Zero-point energy of ²⁴Mg¹⁹F⁻ from local energies

The ¹Σ⁺ state of ²⁴Mg¹⁹F⁻, not rotating, is modelled in cm⁻¹ on the whole line by

H = −5.152 d²/dx² + V, V = 14900y² − 200y³ + 1400y⁴, y = 1 − e⁻ˣ < 1.

Here x = 1.8(r − 1.845) for a bond length r in Å, and the reduced mass 10.601 u gives the kinetic coefficient K = 5.152. V was fitted to CCSD(T)/def2-TZVPPD energies from 1.60 to 2.37 Å (rms error 5 cm⁻¹ about its unrounded minimum) and made to keep a single well outside that range; the rounded numbers define H.

Enclose the lowest eigenvalue E₀, and test the spectroscopic formulas for ²⁴Mg¹⁹F⁻ against it. All claims are about this model, not about experiment.

Bounds, including any figure marked "at least", are rounded outwards (lower ones down, upper ones up). Slacks and percentages come from the printed numbers.

Expanding, V = 14900(x² − 1.013x³ + 0.6974x⁴ + …). Perturbation theory then gives levels Y₀₀ + ωₑ(v + ½) − ωₑxₑ(v + ½)², with ωₑ = 2√(5.152·14900) = 554.12923, ωₑxₑ = 4.53135 and Dunham's constant Y₀₀ = 0.18997.

A Morse curve D(y − η)² has levels (2v + 1)√(KD)(1 − η) − K(v + ½)². With D = 14917 and η = 6×10⁻⁵, V minus that curve is about −5.37×10⁻⁵ + 1.79y − 17y² − 200y³ + 1400y⁴, which is at least −0.11 (lowest at y = −0.064). So

E₀ ≥ √(5.152·14917)·0.99994 − 5.152/4 − 0.11 ≥ 275.80.

For A = d/dx + W(y), H = K A†A + U with U = V − KW² + K(1 − y)dW/dy, so E₀ ≥ min U. A linear W repeats the Morse comparison. A term wy² in W would cancel the −200y³ at w ≈ −0.361, and keeps U bounded below for |w| < √(1400/5.152) = 16.5. Take

W = −0.5067 + 53.83y − 0.36y²,
U ≈ 276.009 + 0.006811y − 26.96y² − 0.3208y³ + 1399y⁴.

U has minima 275.879 at y = −0.098 and 275.880 at y = 0.098, so E₀ ≥ 275.87. That removes 22% of the Morse bound's slack. It is still 0.25 under the best upper bound below, 276.1182368. In an uncertified grid solution the discarded K⟨A†A⟩ accounts for 0.00057 cm⁻¹, and the rest is the mean of U above the bound.

From above, take φ = exp(−53.39x − 53.9e⁻ˣ). Integrating by parts, 107.8⟨yⁿ⁺¹⟩ = (1.02 − n)⟨yⁿ⟩ + n⟨yⁿ⁻¹⟩, so ⟨y⟩ = 0.009462, ⟨y²⟩ = 0.00927819331, ⟨y³⟩ = 9.1199×10⁻⁵ and ⟨y⁴⟩ = 0.000256531. The kinetic energy is 5.152·53.39/2, and

E₀ ≤ ⟨H⟩ ≈ 137.532640 + 138.245080 − 0.018240 + 0.359143, at most 276.11863.

The local energy Hφ/φ ≈ 276.353 + 5.554y − 67.64y² − 200y³ + 1400y⁴ has variance σ² = 0.85225. Also V ≥ 15000(y − 0.0003)² − 3, which puts E₁ above 819.1. Temple's inequality, E₀ ≥ ⟨H⟩ − σ²/(E₁ − ⟨H⟩), then lowers ⟨H⟩ by 0.85225/(819.1 − 276.11863) ≈ 0.001570, to E₀ ≥ 276.11705.

Now multiply φ by a polynomial F(y). Any positive ψ gives Barta's bound E₀ ≥ min Hψ/ψ, which is the factorization with W = −ψ′/ψ; a linear program chooses F for it. Temple's bound uses the F of lowest energy (Ritz's). Each slack is the distance below 276.1182368, relative to the anharmonic shift |E₀ − ωₑ/2| = 0.946.

degree ≤ | Barta | slack | Temple | slack | Ritz (upper) | time
0 | 275.32 | 84% | 276.11705 | 0.13% | 276.11863 | 200 ms
2 | 275.77 | 37% | 276.1171 | 0.12% | 276.11857 | 400 ms
4 | 275.90 | 23% | 276.118219 | 0.0019% | 276.1182409 | 500 ms
6 | 276.1132 | 0.53% | 276.1182366 | 2.1×10⁻⁵% | 276.1182368 | 700 ms
8 | 276.11777 | 0.049% | 276.1182367 | 1.1×10⁻⁵% | 276.1182368 | 1.3 s

Barta's certificate for degree ≤ 4 is F = 1 − 0.0028y + 0.034y² + 0.158y³ + 0.04y⁴. Its local energy dips to 275.905 at y = −0.099 and 275.910 at y = 0.089, while φ has an rms width of 0.096 in y. Sturm's theorem shows that neither F nor (H − 275.9)(Fφ)/φ has a root with y ≤ 1.

Barta's bound passes Temple's for φ alone at degree 8. For ²⁴Mg¹⁹F⁻ the best enclosure is 276.1182367 ≤ E₀ ≤ 276.1182368 cm⁻¹. Hence ωₑ/2 = 277.065 is too high by at least 0.94, ωₑ/2 − ωₑxₑ/4 = 275.932 is too low by at least 0.18 and ωₑ/2 − ωₑxₑ/4 + Y₀₀ = 276.12175 is too high by at least 0.0035.

Gaps and ratios use the printed bounds unless stated. Intermediate decimals and uncertified values are each rounded from full precision. The final lower bound is the table's at degree 8, and the worked certificates are lower rungs.